Raising a lower bound a few operators at a time: two Ge–H σ bonds and one unpaired electron of the germyl radical with its Ge–H2, Ge–H3 and Ge–H4 bonds stretched to 2.20 Å

The germyl radical (GeH₃, SMILES [GeH3]), with its Ge–H2, Ge–H3 and Ge–H4 bonds stretched from 1.54 to 2.20 Å. We keep 5 electrons in 5 localized ROHF/def2-SVP orbitals of the doublet, and freeze the other 30. Filled in the mean field: 1 = σ(Ge–H3), 2 = σ(Ge–H4). Half filled: 3 = sp(Ge). Empty: 4 = σ*(Ge–H3), 5 = σ*(Ge–H4).

Let a_p and b_p remove an up and a down electron from orbital p, and E_pq = a_p†a_q + b_p†b_q. Then H = Σ h_pq E_pq + ½ Σ (pq|rs) (E_pq E_rs − δ_qr E_ps) is defined by these rounded integrals, with h_pq = h_qp and (pq|rs) = (qp|rs) = (rs|pq). Any others are set to zero. That can drop small repulsion integrals, apart from their mean field, which we add to h. With that and the rounding, this H is only a model of the active space. Energies are in millihartree.
h11 = −1575, h22 = −1573, h33 = −1362, h44 = −1275, h55 = −1275, h12 = −97, h13 = −28, h14 = −77, h15 = −43, h23 = −28, h24 = −42, h25 = −77, h34 = −12, h35 = −12, h45 = −11
(11|11) = 427, (11|22) = 224, (11|33) = 270, (11|44) = 385, (11|55) = 246, (22|22) = 427, (22|33) = 270, (22|44) = 246, (22|55) = 385, (33|33) = 321, (33|44) = 281, (33|55) = 281, (44|44) = 386, (44|55) = 258, (55|55) = 386
(12|12) = 12, (13|13) = 44, (14|14) = 98, (15|15) = 20, (23|23) = 44, (24|24) = 20, (25|25) = 98, (34|34) = 40, (35|35) = 40, (45|45) = 13
(11|13) = −45, (11|14) = −28, (11|15) = −12, (11|23) = 21, (11|24) = 38, (11|25) = 36, (11|34) = 51, (11|35) = −22, (22|13) = 21, (22|14) = 36, (22|15) = 38, (22|23) = −45, (22|24) = −12, (22|25) = −29, (22|34) = −22, (22|35) = 51, (33|12) = 17, (33|13) = 30, (33|14) = 22, (33|23) = 30, (33|25) = 22, (33|34) = −19, (33|35) = −19, (44|13) = −35, (44|14) = −32, (44|23) = 26, (44|24) = 23, (44|25) = 44, (44|34) = 30, (44|35) = −17, (55|13) = 26, (55|14) = 44, (55|15) = 23, (55|23) = −35, (55|25) = −32, (55|34) = −17, (55|35) = 30
(12|14) = 22, (12|25) = 22, (13|14) = 44, (13|24) = −15, (13|34) = −23, (14|25) = 12, (14|34) = −35, (15|23) = −14, (15|35) = 18, (23|25) = 45, (23|35) = −23, (24|34) = 18, (25|35) = −36

E₀ is the lowest energy of this finite-basis H for N↑ = 3 up and N↓ = 2 down electrons. Write u_p = a_p†a_p and d_p = b_p†b_p for the occupations. ⟨H⟩ is linear in the moments, the expectation values of normal-ordered products, which make up the reduced density matrices (RDMs). As H is real, we can take the state to be real, so that a product and its adjoint have the same moment. Minimizing ⟨H⟩ over all values of the moments that meet a chosen set of necessary conditions is a semidefinite program, and gives a lower bound (the variational 2-RDM method, or bootstrap).

The N-representability conditions that we impose are:
- Sum rules: ⟨(N↑ − 3)X⟩ = ⟨(N↓ − 2)X⟩ = 0, where X is 1, a_p†a_q or b_p†b_q.
- Box bounds: a product of occupations has a moment between 0 and 1, and any other moment is within ±0.5.
- ⟨A†A⟩ ≥ 0 for each single operator A that is a product of one or two creators or annihilators.
- The square O†O has ⟨O†O⟩ ≥ 0 for every real combination O of the operators in a chosen basis, so that their moment matrix ⟨A†B⟩ is positive semidefinite. It has a block for each way of changing N↑ and N↓: a†a (with b†b and 1), a†b, b†a, aa, ba, bb, a†a†, a†b†, b†b†, a, b, a† and b†. Complete blocks give the P (pair), Q (hole pair) and G (particle–hole) conditions.

This H is small enough to diagonalize, so we do that first. To make a trial state, we take the main kets of the exact lowest state, and optimize and round their amplitudes. This trial state, which we don't normalize, gives an upper bound. In its kets, pq creates the singlet pair a_p†b_q† + a_q†b_p†, pp creates a_p†b_p†, and a lone p creates a_p†.
ψ = 100|11 22 3⟩ − 16|11 55 3⟩ − 16|22 44 3⟩ + 10|11 33 5⟩ + 10|22 33 4⟩ − 7|11 35 2⟩ − 7|11 55 2⟩ + 7|13 22 4⟩ − 7|22 44 1⟩ + 5|12 33 4⟩ + 4|11 44 2⟩ + 4|12 33 5⟩ + 4|22 55 1⟩ − 3|11 25 3⟩ − 3|11 33 2⟩ + 3|14 22 3⟩ − 3|22 33 1⟩ + 3|44 55 3⟩ − 2|11 44 3⟩ − 2|12 44 3⟩ − 2|12 55 3⟩ + 2|14 33 2⟩ − 2|22 55 3⟩ + 2|25 33 1⟩ − |11 44 5⟩ − |12 44 5⟩ − |12 55 4⟩ − |13 44 5⟩ − |13 55 4⟩ − |14 25 3⟩ − |22 55 4⟩ − |23 44 5⟩ − |23 55 4⟩ − |33 44 5⟩ − |33 55 4⟩
Its energy is U ≈ −4993.408, and its correlation energy, counted from its first ket, is 53. The orbitals hold 1.91, 1.91, 1.01, 0.08 and 0.08 electrons, each rounded separately. By the gap we mean U minus the lower bound, and by a gain or loss a rise or fall of the lower bound. We also solve with complete blocks beforehand, and use that bound and E₀ to judge our progress and decide when to stop.

We start with the operators that come nearest to annihilating ψ, those whose ⟨A†A⟩ in ψ is under 0.7 times its average over all states with this number and spin:
Block a†a: all but the constant, u1, u2, u3, a4†a1, a4†a2, a4†a3, a5†a1, a5†a2, a5†a3, d1, d2, b3†b1, b3†b2, b4†b1, b4†b2, b5†b1 and b5†b2
Block a†b: all but a4†b1, a4†b2, a5†b1 and a5†b2
Block b†a: all but b3†a1, b3†a2, b3†a3, b4†a1, b4†a2, b4†a3, b5†a1, b5†a2 and b5†a3
Block aa: all but a2a1, a3a1 and a3a2
Block ba: all but b1a1, b2a1, b1a2, b2a2, b1a3 and b2a3
Block bb: all but b2b1
Block a†a†: all but a4†a5†
Block a†b†: all but a4†b3†, a4†b4†, a4†b5†, a5†b3†, a5†b4† and a5†b5†
Block b†b†: all but b3†b4†, b3†b5† and b4†b5†
Block a: a4, a5
Block b: b3, b4, b5
Block a†: a1†, a2†, a3†
Block b†: b1†, b2†
The bound is then −5577.

At each step we look for single operators or small groups that would rule out the current minimizer, and shortlist them, mainly by cheap estimates that use ψ. We try each candidate by solving again, and keep the one that raises the bound most per operator. Those that we show or work through are picked afterwards: the winner, and a sample that favours large gains and violations. Choices are made before rounding, and ties or very near ties are broken arbitrarily. Gains, losses and computed bounds follow from the rounded gaps, so a very small gain or loss shows as zero. Moments, matrix entries, weights and other diagnostics are each rounded from unrounded values, so they can disagree in the last digits, or show as zero when small. Numbers are computed in floating point unless they are called proved. Proved bounds are rounded outwards, and the windows between them come from the printed numbers, as do percentages. By the minimizer we mean the optimal moments, taken near their analytic centre if they aren't unique.

The dual solution is a certificate: it writes ⟨H⟩ as the bound plus nonnegative terms, such as weighted squares. A term's slack is its value in ψ, so the slacks add up to the gap and show where the bound, or ψ, falls short. In a tight certificate, an operator's square can therefore have a large weight only if the operator nearly annihilates ψ. A certificate's split into squares isn't unique, so squares that we quote in different places can come from different splits.

Step 1. The gap is 584. We try 29 candidates, and show 11.
Slack in each block or other part of the certificate, leaving out any that rounds to zero: box bounds 535, single operators 1, a†a 6, a†b 7, b†a 1, ba 13, a†a† 1, a†b† 20.
Terms with most slack, taking at most one from each block: 196(0.5 + ⟨a1†b1†b4a4⟩) has 69; 196(0.5 + ⟨a2†b2†b5a5⟩) has 69.
(a) The minimizer has ⟨u1b1†b3⟩ = 0.5 (0.03 in ψ; coefficient −90 in ⟨H⟩, counting every term with this moment), ⟨d1a1†a4⟩ = −0.5 (−0.04 in ψ; coefficient −56 in ⟨H⟩), ⟨a1†b1†b3a4⟩ = −0.5 (−0.09 in ψ; coefficient 88 in ⟨H⟩), ⟨d1⟩ = 1, ⟨d3⟩ = 0, ⟨u1d1⟩ = 1, ⟨u1d3⟩ = 0, ⟨u4d1⟩ = 0 and ⟨b1†b3⟩ = 0.5. For O = a1†b1 + a1†b3 − 0.7 a4†b1,
⟨O†O⟩ = [⟨d1⟩ − ⟨u1d1⟩] + [⟨d3⟩ − ⟨u1d3⟩] + 0.49[⟨d1⟩ − ⟨u4d1⟩] + 2[⟨b1†b3⟩ − ⟨u1b1†b3⟩] + 1.4⟨d1a1†a4⟩ + 1.4⟨a1†b1†b3a4⟩ = 0.00 + 0.00 + 0.49 + 0.00 − 0.70 − 0.70 = −0.91, against 0.31 in ψ.
Adding a4†b1 would constrain ⟨a1†b1†b4a4⟩, ⟨a1†b1†b3a4⟩, ⟨a3†b1†b4a4⟩, ⟨a3†b1†b3a4⟩ and 2 more, whose box-bound terms have slack 69 + 36 + 30 + 20 + 16 = 171. It gains 169.
(b) The minimizer has ⟨d2a1†a5⟩ = 0.5 (0.00 in ψ; coefficient 76 in ⟨H⟩), ⟨d2⟩ = 1, ⟨u1d2⟩ = 1 and ⟨u5d2⟩ = 0. For O = a1†b2 + 0.4 a5†b2,
⟨O†O⟩ = [⟨d2⟩ − ⟨u1d2⟩] + 0.16[⟨d2⟩ − ⟨u5d2⟩] − 0.8⟨d2a1†a5⟩ = 0.00 + 0.16 − 0.40 = −0.24, against 0.19 in ψ.
Adding a5†b2 would constrain ⟨a2†b2†b5a5⟩, ⟨a2†b2†b3a5⟩, ⟨a3†b2†b5a5⟩, ⟨a3†b2†b3a5⟩ and 2 more, whose box-bound terms have slack 69 + 37 + 31 + 20 + 14 = 171. It gains 169.
(c) The minimizer has ⟨u2b2†b3⟩ = 0.5 (0.03 in ψ; coefficient −90 in ⟨H⟩), ⟨u2b2†b5⟩ = 0.5 (0.04 in ψ; coefficient −58 in ⟨H⟩), ⟨u2d2⟩ = 1, ⟨u2d3⟩ = 0, ⟨u2d5⟩ = 0 and ⟨u2b3†b5⟩ = 0. For O = b3a2 + b5a2 − 0.7 b2a2,
⟨O†O⟩ = ⟨u2d3⟩ + ⟨u2d5⟩ + 0.49⟨u2d2⟩ + 2⟨u2b3†b5⟩ − 1.4⟨u2b2†b3⟩ − 1.4⟨u2b2†b5⟩ = 0.00 + 0.00 + 0.49 + 0.00 − 0.70 − 0.70 = −0.91, against 0.42 in ψ.
Adding b2a2 would constrain ⟨a2†b2†b5a5⟩, ⟨a2†b2†b3a5⟩, ⟨a2†b2†b4a4⟩ and ⟨u2b2†b5⟩, whose box-bound terms have slack 69 + 37 + 19 + 9 = 134. It gains 136.
Gains from other candidates: u1 → 47; a5†a3 → 56; d2 → 46; b3†b1 → 103; b3†b2 → 102; b1a1 → 137; a4†b4† → 138; a5†b5† → 139.
We keep a4†b1, which moves an electron from σ(Ge–H3) to σ*(Ge–H3) and flips its spin.

Step 2. The gap is 415. We try 29 candidates, and show 12.
(a) The minimizer has ⟨a3†b2†b5a5⟩ = 0.5 (0.06 in ψ; coefficient −72 in ⟨H⟩), ⟨b2†b5⟩ = 0.49 (0.04 in ψ; coefficient −154 in ⟨H⟩), ⟨d2⟩ = 0.52 (0.95 in ψ), ⟨d5⟩ = 0.08, ⟨u3d5⟩ = 0.05, ⟨u5d2⟩ = 0.08, ⟨u5d5⟩ = 0.04, ⟨d5a3†a5⟩ = −0.02 and ⟨u5b2†b5⟩ = 0.00. For O = a3†b5 + a5†b2 − 0.9 a5†b5,
⟨O†O⟩ = [⟨d5⟩ − ⟨u3d5⟩] + [⟨d2⟩ − ⟨u5d2⟩] + 0.81[⟨d5⟩ − ⟨u5d5⟩] − 2⟨a3†b2†b5a5⟩ + 1.8⟨d5a3†a5⟩ − 1.8[⟨b2†b5⟩ − ⟨u5b2†b5⟩] = 0.03 + 0.44 + 0.03 − 1.00 − 0.04 − 0.88 = −1.42, against 0.76 in ψ.
Adding a5†b2 would constrain ⟨a2†b2†b5a5⟩, ⟨a2†b2†b3a5⟩, ⟨a3†b2†b5a5⟩, ⟨a3†b2†b3a5⟩ and 2 more, whose box-bound terms have slack 69 + 37 + 31 + 20 + 14 = 171. It gains 171.
(b) The minimizer has ⟨u2b2†b5⟩ = 0.5 (0.04 in ψ; coefficient −58 in ⟨H⟩), ⟨u2d2⟩ = 0.44 (0.94 in ψ) and ⟨u2d5⟩ = 0.02. For O = b5a2 − 0.7 b2a2,
⟨O†O⟩ = ⟨u2d5⟩ + 0.49⟨u2d2⟩ − 1.4⟨u2b2†b5⟩ = 0.02 + 0.22 − 0.70 = −0.46, against 0.42 in ψ.
Adding b2a2 would constrain ⟨a2†b2†b5a5⟩, ⟨a2†b2†b3a5⟩, ⟨a2†b2†b4a4⟩, ⟨u2b2†b5⟩ and ⟨u2b2†b3⟩, whose box-bound terms have slack 69 + 37 + 19 + 10 + 1 = 136. It gains 131.
(c) The minimizer has ⟨b1†b2†b5b3⟩ = −0.5 (−0.02 in ψ; coefficient 28 in ⟨H⟩), ⟨d1d5⟩ = 0.05, ⟨d2d3⟩ = 0.09, ⟨d3d5⟩ = 0.01, ⟨d5b1†b3⟩ = 0.01 and ⟨d3b2†b5⟩ = 0.00. For O = b1†b5 − b3†b2 + 0.9 b3†b5,
⟨O†O⟩ = [⟨d5⟩ − ⟨d1d5⟩] + [⟨d2⟩ − ⟨d2d3⟩] + 0.81[⟨d5⟩ − ⟨d3d5⟩] + 2⟨b1†b2†b5b3⟩ − 1.8⟨d5b1†b3⟩ − 1.8[⟨b2†b5⟩ − ⟨d3b2†b5⟩] = 0.03 + 0.43 + 0.06 − 1.00 − 0.02 − 0.88 = −1.38, against 0.86 in ψ.
Adding b3†b2 would constrain ⟨a2†b2†b3a5⟩, ⟨a3†b2†b3a5⟩, ⟨b1†b2†b4b3⟩, ⟨b1†b2†b5b3⟩ and ⟨a1†b2†b3a5⟩, whose box-bound terms have slack 37 + 20 + 14 + 13 + 13 = 97. It gains 94.
Gains from other candidates: a4†a2 → 30; a5†a1 → 44; a5†a3 → 57; a5†a3, d1 and d2 → 89; a5†b1 → 56; b2a1 → 29; b2a3 → 72; a5†b3† → 79; a5†b5† → 148.
We keep a5†b2, which moves an electron from σ(Ge–H4) to σ*(Ge–H4) and flips its spin. The new certificate has a5†b2 in the square of a2†b5 − 0.74 a5†b2 + 0.46 a2†b3 − 0.37 a3†b5 + …, with weight 132, and its cross terms with a5†b2 supply all of the coefficient 196 of ⟨a2†b2†b5a5⟩ in ⟨H⟩.

Step 3. The gap is 244.4. We try 29 candidates, and show 10.
Slack by part: box bounds 147, a†a 4, a†b 64, b†a 5, ba 8, a†a† 1, a†b† 15.
(a) The minimizer has ⟨b1†b2†b5b4⟩ = −0.5 (−0.01 in ψ; coefficient 24 in ⟨H⟩), ⟨d2⟩ = 0.68, ⟨d5⟩ = 0.17, ⟨d1d5⟩ = 0.15 and ⟨d2d4⟩ = 0.15. For O = b1†b5 − 0.6 b4†b2,
⟨O†O⟩ = [⟨d5⟩ − ⟨d1d5⟩] + 0.36[⟨d2⟩ − ⟨d2d4⟩] + 1.2⟨b1†b2†b5b4⟩ = 0.02 + 0.19 − 0.60 = −0.39, against 0.32 in ψ.
Adding b4†b2 would constrain ⟨a2†b2†b4a4⟩, ⟨a3†b2†b4a4⟩, ⟨b1†b2†b4b3⟩ and ⟨b1†b2†b5b4⟩, whose box-bound terms have slack 19 + 17 + 14 + 12 = 62. It gains 55.5.
(b) The minimizer has ⟨b1†b2†b4b3⟩ = 0.5 (0.02 in ψ; coefficient −30 in ⟨H⟩), ⟨d1d2⟩ = 0.40 (0.90 in ψ), ⟨d3d4⟩ = 0.01, ⟨d4d5⟩ = 0.00 and ⟨d4b3†b5⟩ = 0.00. For O = b2b1 − 0.9 b4b3 + 0.9 b5b4,
⟨O†O⟩ = ⟨d1d2⟩ + 0.81⟨d3d4⟩ + 0.81⟨d4d5⟩ − 1.8⟨b1†b2†b4b3⟩ + 1.8⟨b1†b2†b5b4⟩ + 1.62⟨d4b3†b5⟩ = 0.40 + 0.01 + 0.00 − 0.90 − 0.90 + 0.00 = −1.39, against 0.85 in ψ.
Adding b2b1 would constrain ⟨b1†b2†b4b3⟩, ⟨b1†b2†b5b3⟩ and ⟨b1†b2†b5b4⟩, whose box-bound terms have slack 14 + 13 + 12 = 39. It gains 37.1.
(c) The minimizer has ⟨a2†b2†b4a4⟩ = −0.5 (−0.02 in ψ; coefficient 40 in ⟨H⟩) and ⟨a3†b2†b4a4⟩ = −0.5 (−0.04 in ψ; coefficient 36 in ⟨H⟩). For A = a2†b2†, B = a3†b2† and C = a4†b4†,
⟨A†A⟩ = 1 − ⟨u2⟩ − ⟨d2⟩ + ⟨u2d2⟩ = 0.03
⟨A†B⟩ = −⟨a2†a3⟩ + ⟨d2a2†a3⟩ = 0.01, ⟨B†B⟩ = 1 − ⟨u3⟩ − ⟨d2⟩ + ⟨u3d2⟩ = 0.10
⟨A†C⟩ = ⟨a2†b2†b4a4⟩ = −0.5, ⟨B†C⟩ = ⟨a3†b2†b4a4⟩ = −0.5, ⟨C†C⟩ = 1 − ⟨u4⟩ − ⟨d4⟩ + ⟨u4d4⟩ = 0.59
So O = A + 0.9B + 0.9C has ⟨O†O⟩ = −1.1, against 0.69 in ψ.
Adding a4†b4† would constrain ⟨a2†b2†b4a4⟩ and ⟨a3†b2†b4a4⟩, whose box-bound terms have slack 19 + 17 = 36. It gains 57.4.
Gains from other candidates: a4†a1 → 24.7; b3†b1 → 26.2; b5†b1 → 54.6; a4†b2 → 45.0; a5†b1 → 44.9; b2a3 → 18.6; a5†b5† → 57.2.
We keep a4†b4†, which puts a pair into σ*(Ge–H3). To see why a1†b1† and a4†b4† go together, note that a1†b1†|22 44 3⟩ = a4†b4†|11 22 3⟩. These kets have amplitudes −16 and 100 in ψ, so they cancel in a1†b1† + 0.16 a4†b4†. Its square averages to 0.010 in ψ, against 0.034 for a1†b1† alone. The new certificate has a4†b4† in the square of a1†b1† + 0.39 a3†b3† + 0.39 a4†b4† − 0.33 a1†b3† + …, with weight 195, and its cross terms with a4†b4† supply 150 of the coefficient 196 of ⟨a1†b1†b4a4⟩ in ⟨H⟩.

Step 4. The gap is 187.0. We try 30 candidates, and show 10.
(a) The minimizer has ⟨b1†b2†b5b4⟩ = −0.5 (−0.01 in ψ; coefficient 24 in ⟨H⟩), ⟨b1†b2†b4b3⟩ = 0.5 (0.02 in ψ; coefficient −30 in ⟨H⟩), ⟨d1d2⟩ = 0.55 (0.90 in ψ), ⟨d3d4⟩ = 0.00, ⟨d4d5⟩ = 0.00 and ⟨d4b3†b5⟩ = 0.00. For O = b2b1 − b4b3 + b5b4,
⟨O†O⟩ = ⟨d1d2⟩ + ⟨d3d4⟩ + ⟨d4d5⟩ − 2⟨b1†b2†b4b3⟩ + 2⟨b1†b2†b5b4⟩ + 2⟨d4b3†b5⟩ = 0.55 + 0.00 + 0.00 − 1.00 − 1.00 + 0.00 = −1.45, against 0.85 in ψ.
Adding b2b1 would constrain ⟨b1†b2†b4b3⟩, ⟨b1†b2†b5b3⟩ and ⟨b1†b2†b5b4⟩, whose box-bound terms have slack 14 + 13 + 12 = 39. It gains 37.2.
(b) The minimizer has ⟨a2†b1†b4a5⟩ = −0.5 (−0.01 in ψ; coefficient 24 in ⟨H⟩), ⟨d1⟩ = 0.74, ⟨d4⟩ = 0.08, ⟨u2d4⟩ = 0.08 and ⟨u5d1⟩ = 0.16. For O = a2†b4 − 0.6 a5†b1,
⟨O†O⟩ = [⟨d4⟩ − ⟨u2d4⟩] + 0.36[⟨d1⟩ − ⟨u5d1⟩] + 1.2⟨a2†b1†b4a5⟩ = 0.00 + 0.21 − 0.60 = −0.39, against 0.32 in ψ.
Adding a5†b1 would constrain ⟨a1†b1†b5a5⟩, ⟨a3†b1†b5a5⟩ and ⟨a2†b1†b4a5⟩, whose box-bound terms have slack 19 + 17 + 12 = 48. It gains 44.9.
(c) The minimizer has ⟨a1†b1†b5a5⟩ = −0.5 (−0.02 in ψ; coefficient 40 in ⟨H⟩), ⟨a3†b1†b5a5⟩ = −0.5 (−0.04 in ψ; coefficient 36 in ⟨H⟩), ⟨u5⟩ = 0.23, ⟨u1u5⟩ = 0.13, ⟨u3u5⟩ = 0.14, ⟨d1d5⟩ = 0.12 and ⟨u5a1†a3⟩ = 0.06. For O = a1†a5 + a3†a5 + 0.9 b5†b1,
⟨O†O⟩ = [⟨u5⟩ − ⟨u1u5⟩] + [⟨u5⟩ − ⟨u3u5⟩] + 0.81[⟨d1⟩ − ⟨d1d5⟩] − 2⟨u5a1†a3⟩ + 1.8⟨a1†b1†b5a5⟩ + 1.8⟨a3†b1†b5a5⟩ = 0.10 + 0.09 + 0.50 − 0.12 − 0.90 − 0.90 = −1.23, against 0.67 in ψ.
Adding b5†b1 would constrain ⟨a1†b1†b5a5⟩, ⟨a3†b1†b5a5⟩, ⟨b1†b2†b5b3⟩ and ⟨b1†b2†b5b4⟩, whose box-bound terms have slack 19 + 17 + 13 + 12 = 61. It gains 55.5.
Gains from other candidates: a4†a1 → 21.2; a5†a1 → 24.4; a5†a2 → 25.5; a4†b2 → 13.5; b4†a2 → 10.5; b5†a1 → 24.7; a5†b5† → 52.6.
We keep b5†b1, which moves an electron from σ(Ge–H3) to σ*(Ge–H4).

In tables, O combines the new operators, and perhaps some already in the basis, so that its square has a negative average at the minimizer.

Step 5. The gap is 131.5. We try 26 candidates, and show 10.
Slack by part: box bounds 50, a†a 12, a†b 39, b†a 4, ba 6, bb 1, a†a† 1, a†b† 19.
Terms with most slack: the square of a2†b5 − 0.65 a5†b2 + 0.57 a2†b3 − 0.33 a3†b5 + … with weight 132 has 21; 30(0.5 − ⟨b1†b2†b4b3⟩) has 14.
The off-diagonal moments that lower the minimizer's energy most, relative to ψ, are ⟨a2†b2†b5a5⟩ = −0.28 (−0.15 in ψ; coefficient 196 in ⟨H⟩), ⟨b1†b2†b4b3⟩ = 0.5 (0.02 in ψ; coefficient −30 in ⟨H⟩) and ⟨b1†b2⟩ = 0.09 (0.02 in ψ; coefficient −194 in ⟨H⟩).
add | O | ⟨O†O⟩ | in ψ | gain
a4†a1 | b2†b5 + 0.9 a2†a5 + 0.9 a4†a1 | −0.87 | 0.79 | 21.8
a5†a2 | b1†b4 + 0.9 a5†a2 + 0.8 a1†a4 | −0.84 | 0.79 | 25.5
b4†b1 | b2†b3 + 0.9 a2†a5 + 0.9 b4†b1 | −0.83 | 0.77 | 20.9
a5†b1 | a2†b4 − 0.6 a5†b1 | −0.39 | 0.32 | 13.8
b5†a1 | b2†a4 − 0.5 b5†a1 | −0.26 | 0.23 | 8.2
b2a1 | b5a4 + 0.6 b2a1 | −0.25 | 0.32 | 9.2
b2b1 | b4b3 − 0.6 b2b1 | −0.39 | 0.30 | 14.3
a4†b3† | a1†b1† − 0.7 a3†b1† + 0.5 a4†b3† + 0.3 a4†b4† | −0.18 | 0.13 | 11.7
a5†b5† | a2†b2† + 0.4 a5†b5† | −0.085 | 0.066 | 20.6
b3†b4† | b1†b2† − 0.5 b3†b4† | −0.30 | 0.22 | 10.5
We keep a5†a2, which moves an electron from σ(Ge–H4) to σ*(Ge–H4).

Step 6. The gap is 106.0. We try 25 candidates.
As a check, we then solve for each operator not yet in block a†a, with these gains: the constant → 0.6; u1 → 1.6; u2 → 0.7; u3 → 0.5; a4†a1 → 15.3; a4†a2 → 1.0; a4†a3 → 2.3; a5†a1 → 1.0; a5†a3 → 3.7; d1 → 3.8; d2 → 2.3; b3†b1 → 18.3; b3†b2 → 16.1; b4†b1 → 12.8; b4†b2 → 12.2; b5†b2 → 12.6.
And for each not yet in block a†b: a4†b2 → 13.4; a5†b1 → 2.9.
And for each not yet in block b†a: b3†a1 → 0.1; b3†a2 → 0.8; b3†a3 → 0.6; b4†a1 → 0.0; b4†a2 → 0.6; b4†a3 → 0.5; b5†a1 → 8.1; b5†a2 → 0.4; b5†a3 → 0.1.
And for each not yet in block ba: b1a1 → 12.5; b2a1 → 8.6; b1a2 → 1.5; b2a2 → 9.7; b1a3 → 4.0; b2a3 → 4.7.
And for each not yet in block bb: b2b1 → 13.9.
And for each not yet in block a†a†: a4†a5† → 0.1.
And for each not yet in block a†b†: a4†b3† → 11.2; a4†b5† → 9.2; a5†b3† → 9.0; a5†b4† → 0.2; a5†b5† → 17.9.
And for each not yet in block b†b†: b3†b4† → 10.4; b3†b5† → 0.0; b4†b5† → 0.0.
The best of these is also the best of our candidates. We keep b3†b1, which moves an electron from σ(Ge–H3) to sp(Ge). The new certificate has b3†b1 in the square of b2†b4 + b3†b4 + 0.67 d4 − 0.52 b3†b1 + …, with weight 29, and its cross terms with b3†b1 supply all of the coefficient −30 of ⟨b1†b2†b4b3⟩ in ⟨H⟩.

If a square averages to −v at the minimizer, forcing it up to zero should raise the bound by about kv²/2, where k is its stiffness. A new operator often gains more than that, since it allows other squares too. One extra solve gives the stiffness of every square: 1/k = gᵀ(∇²Φ)⁻¹g, where g is the gradient of that average with respect to the independent moments, and Φ = −μ Σ log det is the interior-point solver's barrier, summed over the blocks and scalar inequalities, at the central path's point with μ = gap/200. These estimates can be a poor guide, so we leave them out at steps where box bounds account for much of the gap.

Step 7. The gap is 87.7. We try 25 candidates, and show 10.
Off the diagonal, the energy is lowered most by ⟨a2†b2†b5a5⟩ = −0.28 (−0.15 in ψ; coefficient 196 in ⟨H⟩), ⟨b1†b2⟩ = 0.09 (0.02 in ψ; coefficient −194 in ⟨H⟩) and ⟨a1†a4⟩ = 0.05 (−0.04 in ψ; coefficient −154 in ⟨H⟩).
add | lowest eigenvector of the enlarged matrix | eigenvalue −v | eigenvector's square in ψ | k | kv²/2 | gain
a4†a1 | 0.7 b2†b5 + 0.5 a4†a1 + 0.3 b1†b4 + 0.2 b1†b3 + … | −0.29 | 0.18 | 790 | 33 | 14.4
a5†a3 | 0.5 b1†b5 − 0.5 b2†b3 − 0.4 b2†b5 + 0.3 a5†a3 + … | −0.059 | 0.072 | 460 | 0.8 | 3.7
d1 | 0.3 u5 − 0.3 b2†b4 + 0.3 b3†b5 − 0.2 d1 + … | −0.039 | 0.084 | 1600 | 1.2 | 3.7
a4†b2 | 0.8 a1†b5 − 0.5 a4†b2 + 0.3 a3†b4 − 0.1 a1†b4 + … | −0.33 | 0.23 | 610 | 33 | 13.8
b5†a1 | 0.8 b2†a4 − 0.5 b5†a1 + 0.2 b1†a5 + 0.09 b1†a4 + … | −0.25 | 0.19 | 700 | 22 | 8.6
b1a1 | 0.6 b4a4 + 0.4 b5a5 + 0.4 b3a4 + 0.4 b1a1 + … | −0.12 | 0.069 | 730 | 5.3 | 10.8
b2a1 | 0.8 b5a4 + 0.5 b2a1 + 0.2 b4a5 − 0.2 b4a4 + … | −0.22 | 0.20 | 410 | 10 | 8.3
b2a3 | 0.7 b4a4 + 0.3 b2a3 − 0.3 b5a5 − 0.3 b3a5 + … | −0.065 | 0.067 | 500 | 1.1 | 3.8
a4†b3† | 0.7 a1†b1† − 0.5 a3†b1† + 0.3 a4†b3† + 0.2 a4†b4† + … | −0.089 | 0.056 | 430 | 1.7 | 9.0
a5†b5† | 0.8 a2†b2† + 0.4 a5†b5† + 0.3 a1†b1† − 0.2 a3†b2† + … | −0.13 | 0.060 | 1900 | 16 | 20.0
We keep a5†b5†, which puts a pair into σ*(Ge–H4). Note that a2†b2†|11 55 3⟩ = a5†b5†|11 22 3⟩. These kets have amplitudes −16 and 100 in ψ, so they cancel in a2†b2† + 0.16 a5†b5†. Its square averages to 0.010 in ψ, against 0.034 for a2†b2† alone. The new certificate has a5†b5† in the square of a2†b2† + 0.34 a3†b3† − 0.34 a2†b5† + 0.28 a5†b5† + …, with weight 211, and its cross terms with a5†b5† supply 120 of the coefficient 196 of ⟨a2†b2†b5a5⟩ in ⟨H⟩.

Step 8. The gap is 67.7. We try 28 candidates, and show 6.
Slack by part: box bounds 12, a†a 17, a†b 16, b†a 1, ba 4, bb 1, a†a† 1, a†b† 16.
Terms with most slack: 24(0.5 + ⟨a1†b2†b5a4⟩) has 12; the square of a1†b1† + 0.47 a2†b2† + 0.37 a3†b3† + 0.37 a4†b4† + … with weight 186 has 8.
add | eigenvector | −v | in ψ | k | kv²/2 | gain
1 | 0.6 b2†b5 + 0.4 a1†a4 + 0.3 b1†b4 − 0.2 + … | −0.020 | 0.068 | 2600 | 0.5 | 1.5
a4†a1 | 0.8 b2†b5 + 0.5 a4†a1 + 0.3 b1†b4 + 0.2 b1†b3 + … | −0.29 | 0.16 | 920 | 39 | 15.1
d2 | 0.6 b2†b5 + 0.3 a1†a4 + 0.3 u4 − 0.2 d2 + … | −0.027 | 0.069 | 2300 | 0.8 | 2.2
b5†b2 | 0.8 a1†a4 + 0.5 b5†b2 + 0.3 a2†a5 − 0.2 a3†a5 + … | −0.23 | 0.17 | 440 | 12 | 11.3
a4†b2 | 0.8 a1†b5 − 0.5 a4†b2 + 0.3 a3†b4 − 0.1 a1†b4 + … | −0.31 | 0.19 | 710 | 34 | 14.1
b5†a1 | 0.9 b2†a4 − 0.4 b5†a1 + 0.1 b1†a4 − 0.1 b2†a1 + … | −0.21 | 0.17 | 1000 | 22 | 8.6
We keep a4†a1, which moves an electron from σ(Ge–H3) to σ*(Ge–H3). Note that b1†b4|22 44 3⟩ = a4†a1|11 22 3⟩. These kets have amplitudes −16 and 100 in ψ, so they cancel in b1†b4 + 0.16 a4†a1. Its square averages to 0.0067 in ψ, against 0.030 for b1†b4 alone. The new certificate has a4†a1 in the square of b1†b4 + 0.58 b2†b5 − 0.45 b3†b4 + 0.33 a4†a1 + …, with weight 62, and its cross terms with a4†a1 supply all of the coefficient 24 of ⟨a1†b2†b5a4⟩ in ⟨H⟩.

Step 9. The gap is 52.6. We try 30 candidates, and show 7.
Off the diagonal, the energy is lowered most by ⟨b1†b2⟩ = 0.07 (0.02 in ψ; coefficient −194 in ⟨H⟩), ⟨a1†a4⟩ = 0.02 (−0.04 in ψ; coefficient −154 in ⟨H⟩), ⟨a1†b1†b4a4⟩ = −0.19 (−0.15 in ψ; coefficient 196 in ⟨H⟩) and ⟨d1a3†a4⟩ = −0.08 (0.00 in ψ; coefficient 102 in ⟨H⟩).
add | eigenvector | −v | in ψ | k | kv²/2 | gain
d1 | 0.4 b1†b4 + 0.4 b2†b5 − 0.3 b2†b4 − 0.2 d1 + … | −0.028 | 0.066 | 2300 | 0.9 | 2.5
d1, d2 | 0.4 d1 − 0.4 d2 + 0.4 u4 − 0.3 u5 + … | −0.078 | 0.013 | 1400 | 4.3 | 13.0
b3†b2 | 0.6 a3†a5 + 0.4 a1†a5 − 0.3 a2†a5 − 0.3 b3†b2 + … | −0.060 | 0.065 | 500 | 0.9 | 3.6
b4†b1 | 0.6 a1†a4 − 0.4 a3†a4 + 0.4 b2†b5 + 0.2 b4†b1 + … | −0.040 | 0.033 | 1500 | 1.2 | 3.7
b1a1 | 0.7 b4a4 − 0.4 b1a4 + 0.3 b3a4 + 0.3 b1a1 + … | −0.062 | 0.028 | 1500 | 2.9 | 6.7
b2a3 | 0.6 b4a4 − 0.4 b5a5 − 0.3 b3a5 + 0.3 b2a3 + … | −0.071 | 0.065 | 480 | 1.2 | 4.4
a5†b3† | 0.6 a2†b2† − 0.6 a3†b2† + 0.3 a5†b3† − 0.3 a1†b2† + … | −0.082 | 0.038 | 930 | 3.1 | 9.1
We keep a5†b3†, which puts a pair into sp(Ge) and σ*(Ge–H4).

Step 10. The gap is 43.5. We try 30 candidates, and show 6.
add | eigenvector | −v | in ψ | k | kv²/2 | gain
d2 | 0.6 b2†b5 + 0.4 b1†b4 − 0.3 a3†a5 − 0.2 d2 + … | −0.033 | 0.070 | 2300 | 1.3 | 2.6
b4†b1 | 0.6 a1†a4 − 0.4 a3†a4 + 0.3 b2†b5 + 0.3 b4†b1 + … | −0.047 | 0.031 | 1500 | 1.7 | 4.5
a4†b2 | 0.7 a3†b4 + 0.4 a4†b5 + 0.3 a1†b5 − 0.3 a4†b2 + … | −0.066 | 0.064 | 330 | 0.7 | 2.8
b2a1 | 0.4 b4a4 + 0.3 b5a5 − 0.3 b4a5 − 0.1 b2a1 + … | −0.013 | 0.029 | 2200 | 0.2 | 0.6
b2a2 | 0.7 b5a5 − 0.4 b5a2 − 0.3 b2a5 + 0.3 b2a2 + … | −0.063 | 0.023 | 1800 | 3.6 | 7.9
a4†b3† | 0.7 a1†b1† − 0.4 a3†b1† − 0.3 a2†b1† + 0.3 a4†b3† + … | −0.054 | 0.025 | 710 | 1.0 | 6.2
We keep b2a2, which takes a pair from σ(Ge–H4). Note that b5a5|11 55 3⟩ = b2a2|11 22 3⟩. These kets have amplitudes −16 and 100 in ψ, so they cancel in b5a5 + 0.16 b2a2. Its square averages to 0.0076 in ψ, against 0.031 for b5a5 alone. The new certificate has b2a2 in the square of b5a5 − 0.68 b2a5 − 0.64 b5a2 + 0.29 b2a2 + …, with weight 99, and its cross terms with b2a2 supply 57 of the coefficient 196 of ⟨a2†b2†b5a5⟩ in ⟨H⟩.

Step 11. The gap is 35.6. We try 30 candidates, and show 12.
Slack by part: a†a 12.7, a†b 7.4, b†a 0.4, ba 4.4, bb 0.6, a†a† 0.5, a†b† 9.6.
(a) The minimizer has ⟨a3†b2†b4a4⟩ = −0.168 (−0.04 in ψ; coefficient 36 in ⟨H⟩), ⟨d2d4⟩ = 0.046 (0.029 in ψ), ⟨u3⟩ = 0.88, ⟨d1⟩ = 0.90, ⟨d4⟩ = 0.069, ⟨u3u4⟩ = 0.05, ⟨d1d5⟩ = 0.05, ⟨a3†b5†b1a4⟩ = 0.00 and ⟨b1†b2†b5b4⟩ = −0.086. For O = b2†b4 + 0.2 a4†a3 − 0.1 b5†b1,
⟨O†O⟩ = [⟨d4⟩ − ⟨d2d4⟩] + 0.04[⟨u3⟩ − ⟨u3u4⟩] + 0.01[⟨d1⟩ − ⟨d1d5⟩] + 0.4⟨a3†b2†b4a4⟩ + 0.2⟨b1†b2†b5b4⟩ − 0.04⟨a3†b5†b1a4⟩ = 0.023 + 0.033 + 0.009 − 0.067 − 0.017 + 0.000 = −0.019, against 0.034 in ψ.
Adding a4†a3 would give the enlarged matrix the lowest eigenvalue −0.067, whose eigenvector's square has stiffness 350, which suggests a gain of 0.8. It gains 4.0.
(b) The minimizer has ⟨u1d1⟩ = 0.87 (0.94 in ψ) and ⟨u3d1⟩ = 0.83 (0.94 in ψ). For A = a1†b1†, B = a3†b1†, C = a4†b3† and D = a4†b4†,
⟨A†A⟩ = 1 − ⟨u1⟩ − ⟨d1⟩ + ⟨u1d1⟩ = 0.054
⟨A†B⟩ = −⟨a1†a3⟩ + ⟨d1a1†a3⟩ = −0.014, ⟨B†B⟩ = 1 − ⟨u3⟩ − ⟨d1⟩ + ⟨u3d1⟩ = 0.05
⟨A†C⟩ = ⟨a1†b1†b3a4⟩ = −0.153, ⟨B†C⟩ = ⟨a3†b1†b3a4⟩ = 0.11, ⟨C†C⟩ = 1 − ⟨u4⟩ − ⟨d3⟩ + ⟨u4d3⟩ = 0.84
⟨A†D⟩ = ⟨a1†b1†b4a4⟩ = −0.192, ⟨B†D⟩ = ⟨a3†b1†b4a4⟩ = 0.12, ⟨C†D⟩ = −⟨b3†b4⟩ + ⟨u4b3†b4⟩ = −0.02, ⟨D†D⟩ = 1 − ⟨u4⟩ − ⟨d4⟩ + ⟨u4d4⟩ = 0.85
So O = A − 0.6B + 0.3C + 0.3D has ⟨O†O⟩ = −0.053, against 0.034 in ψ.
Adding a4†b3† would give eigenvalue −0.051 and stiffness 810, so we expect 1.1. It gains 5.6.
Gains from other candidates: the constant → 0.8; u1 → 1.1; b3†b2 → 1.3; b4†b1 → 4.5; a4†b2 → 2.8; a5†b1 → 1.4; b1a1 → 5.1; b1a1, b1a3 and b2a3 → 15.7; b1a2 → 0.4; b2a3 → 5.6.
We keep a4†b3†, which puts a pair into sp(Ge) and σ*(Ge–H3).

Step 12. The gap is 30.0. We try 30 candidates, and show 9.
Off the diagonal, the energy is lowered most by ⟨d1a3†a4⟩ = −0.10 (0.00 in ψ; coefficient 102 in ⟨H⟩), ⟨a1†a4⟩ = 0.01 (−0.04 in ψ; coefficient −154 in ⟨H⟩), ⟨d2a3†a5⟩ = −0.09 (0.00 in ψ; coefficient 102 in ⟨H⟩) and ⟨a1†b1†b4a4⟩ = −0.19 (−0.15 in ψ; coefficient 196 in ⟨H⟩).
add | eigenvector | −v | in ψ | k | kv²/2 | gain
1 | 0.5 b2†b5 + 0.5 b1†b4 − 0.3 a3†a4 − 0.2 + … | −0.017 | 0.046 | 3200 | 0.5 | 1.2
a4†a3 | 0.7 b2†b4 − 0.4 b1†b4 + 0.3 u4 + 0.2 a4†a3 + … | −0.047 | 0.054 | 980 | 1.1 | 3.0
d2 | 0.6 b2†b5 + 0.5 b1†b4 − 0.3 a3†a5 − 0.1 d2 + … | −0.015 | 0.042 | 2700 | 0.3 | 0.9
b4†b1 | 0.6 a1†a4 + 0.4 b2†b5 − 0.3 a3†a4 + 0.3 b4†b1 + … | −0.053 | 0.029 | 780 | 1.1 | 3.9
a4†b2 | 0.7 a3†b4 + 0.4 a1†b5 + 0.3 a2†b4 − 0.3 a4†b2 + … | −0.052 | 0.046 | 750 | 1.0 | 2.9
b1a1 | 0.7 b4a4 − 0.3 b4a1 − 0.3 b1a4 + 0.2 b1a1 + … | −0.049 | 0.015 | 1300 | 1.6 | 5.8
b1a1, b1a3, b2a3 | 0.7 b4a4 − 0.3 b5a5 − 0.3 b1a4 + 0.2 b2a3 + … | −0.10 | 0.037 | 750 | 3.8 | 15.6
b2a3 | 0.6 b4a4 − 0.5 b5a5 + 0.4 b2a5 + 0.3 b2a3 + … | −0.059 | 0.042 | 510 | 0.9 | 4.9
b2b1 | 0.6 b5b4 + 0.5 b5b3 − 0.5 b4b3 + 0.2 b2b1 + … | −0.014 | 0.021 | 2400 | 0.2 | 0.4
We keep b1a1, which takes a pair from σ(Ge–H3). Note that b4a4|22 44 3⟩ = b1a1|11 22 3⟩. These kets have amplitudes −16 and 100 in ψ, so they cancel in b4a4 + 0.16 b1a1. Its square averages to 0.0077 in ψ, against 0.031 for b4a4 alone. The new certificate has b1a1 in the square of b4a4 − 0.58 b4a1 − 0.58 b1a4 + 0.26 b1a1 + …, with weight 95, and its cross terms with b1a1 supply 49 of the coefficient 196 of ⟨a1†b1†b4a4⟩ in ⟨H⟩.

Steps 13 to 20, showing only what we keep:
step | gap | add | O | ⟨O†O⟩ | in ψ | gain
13 | 24.18 | b2a3 | b4a4 − b5a5 + 0.8 b2a5 + 0.4 b2a3 | −0.072 | 0.13 | 5.00
14 | 19.18 | b1a3 | b4a4 − 0.6 b5a5 − 0.2 b1a3 + 0.2 b2a3 + 0.1 b1a1 | −0.038 | 0.033 | 4.82
15 | 14.36 | b4†b1 | b2†b5 + 0.8 a1†a4 + 0.2 a5†a2 + 0.2 b3†b1 + 0.2 b4†b1 | −0.037 | 0.022 | 2.88
16 | 11.48 | b5†b2 | a2†a5 + 0.7 a1†a4 + 0.6 b1†b3 + 0.5 a1†a5 + 0.3 b5†b2 + 0.2 b4†b1 | −0.015 | 0.039 | 1.34
17 | 10.14 | b3†b2 | a1†a5 + 0.9 b1†b5 + 0.7 a3†a5 − 0.2 b3†b2 + 0.1 b5†b1 | −0.016 | 0.020 | 1.28
18 | 8.86 | b4†b2 | (no short one found with round coefficients and a sizeable violation) | – | – | 0.55
19 | 8.31 | a4†a3 | (no short one found with round coefficients and a sizeable violation) | – | – | 0.37
20 | 7.94 | u1, d2 | (no short one found with round coefficients and a sizeable violation) | – | – | 0.97

With 21 operators added, the bound is −5000.38 and the gap is 6.97. We stop here to keep the program small.

To judge what completing one block would gain, we can add up kv²/2 over the negative eigenvectors that it would have at the last minimizer:
block | lowest eigenvalue | Σ kv²/2 | gain
a†a | −0.013 | 0.53 | 1.87
a†b | −0.0084 | 0.15 | 0.29
b†a | −0.012 | 0.09 | 0.15
aa | 0.0035 | 0 | 0.00
ba | −0.0070 | 0.08 | 0.30
bb | −0.0028 | 0.03 | 0.04
a†a† | −0.0017 | 0.02 | 0.06
a†b† | −0.0023 | 0.13 | 0.32
b†b† | 0.0019 | 0 | 0.00
Completing every block, which gives all of P, Q and G, would leave a gap of 4.38. Adding the T1 and T2 conditions as well, ⟨O†O + OO†⟩ ≥ 0 for every cubic O, would leave 1.167.

To see which of the first 18 choices still matter, we take each out of the final basis in turn:
operators | gain when added | loss if removed now
a4†b1 | 169 | 0.75
a5†b2 | 171 | 0.71
a4†b4† | 57.4 | 2.35
b5†b1 | 55.5 | 0.47
a5†a2 | 25.5 | 1.10
b3†b1 | 18.3 | 0.87
a5†b5† | 20.0 | 7.06
a4†a1 | 15.1 | 1.51
a5†b3† | 9.1 | 3.48
b2a2 | 7.9 | 2.99
a4†b3† | 5.6 | 0.76
b1a1 | 5.8 | 1.34
b2a3 | 5.00 | 2.69
b1a3 | 4.82 | 1.52
b4†b1 | 2.88 | 1.33
b5†b2 | 1.34 | 1.74
b3†b2 | 1.28 | 0.76
b4†b2 | 0.55 | 0.36

A cheaper search takes the candidate with the highest score per operator at each step, without trying the others. Let −v be the lowest eigenvalue that the candidate's block would have at the minimizer, and s the average in ψ of that eigenvector's square. From the same start, each score picks up to 13 operators, and stops sooner if it finds no candidate that fits. These are its picks, and the gap after each:
By the violation v: the constant → 537; b3†b1 → 449; a5†b2 → 309; a4†b4† → 169.2; a5†b1 → 124.0; a4†a1 → 99.2; b5†b2 → 82.9; a4†b3† → 70.3; a4†b1 → 65.0; a5†b5† → 45.2; b3†b2 → 37.7; a4†b2 → 33.8; b2a2 → 29.03.
By the relative violation v/(v + s): a4†b1 → 415; a5†b2 → 244.4; b5†b1 → 189.8; a4†b4† → 131.5; a5†a2 → 106.0; a5†b5† → 88.1; b1a1 → 76.3; b2a2 → 69.2; a4†b3† → 59.9; a4†a1 → 47.3; b1a3 → 42.6; a5†b3† → 34.5; b2a3 → 29.09.
By their product v²/(v + s): a4†b1 → 415; a5†b2 → 244.4; b5†b1 → 189.8; a4†b2 → 144.6; a5†a2 → 119.6; b3†b1 → 101.5; b1a1 → 83.4; a4†b4† → 63.7; a5†b5† → 46.2; a5†b3† → 37.7; a4†b3† → 31.3; b4†b1 → 27.59; b2a2 → 21.11.
The search above left 19.18 after 13 operators.

The sum-of-squares certificate for the conditions that we chose, rounded to rational numbers and verified in exact arithmetic, proves E₀ ≥ −5000.38. These are some of its main squares:
weight | operator | slack
223 | a2†b2† − 0.26 a2†b5† − 0.23 a5†b2† + 0.2 a1†b1† + … | 0.2
201 | b5a5 − 0.3 b2a5 − 0.27 b5a2 + 0.19 b2a2 + … | 0.7
150 | b4a4 + 0.17 b1a1 − 0.16 b1a4 − 0.12 b3a1 + … | 0.4
146 | a1†b1† + 0.23 a3†b3† + 0.22 a1†b2† + 0.2 a2†b3† + … | 0.2
100 | a1†a4 + 0.75 b1†b4 − 0.45 u4 + 0.42 d5 + … | 0.6
37 | u1 − 0.99 d2 − 0.84 d5 − 0.68 d3 + … | 0.4
Since a2†b5† puts an electron into the nearly full σ(Ge–H4), it nearly annihilates ψ, and its square averages to only 0.014 there.

With the trial state, we have proved −5000.38 ≤ E₀ ≤ −4993.40, a window of 6.98, or 13% of ψ's correlation energy. Our earlier diagonalization gave E₀ ≈ −4994.56, so the lower bound is off by 5.82 and the upper by 1.16.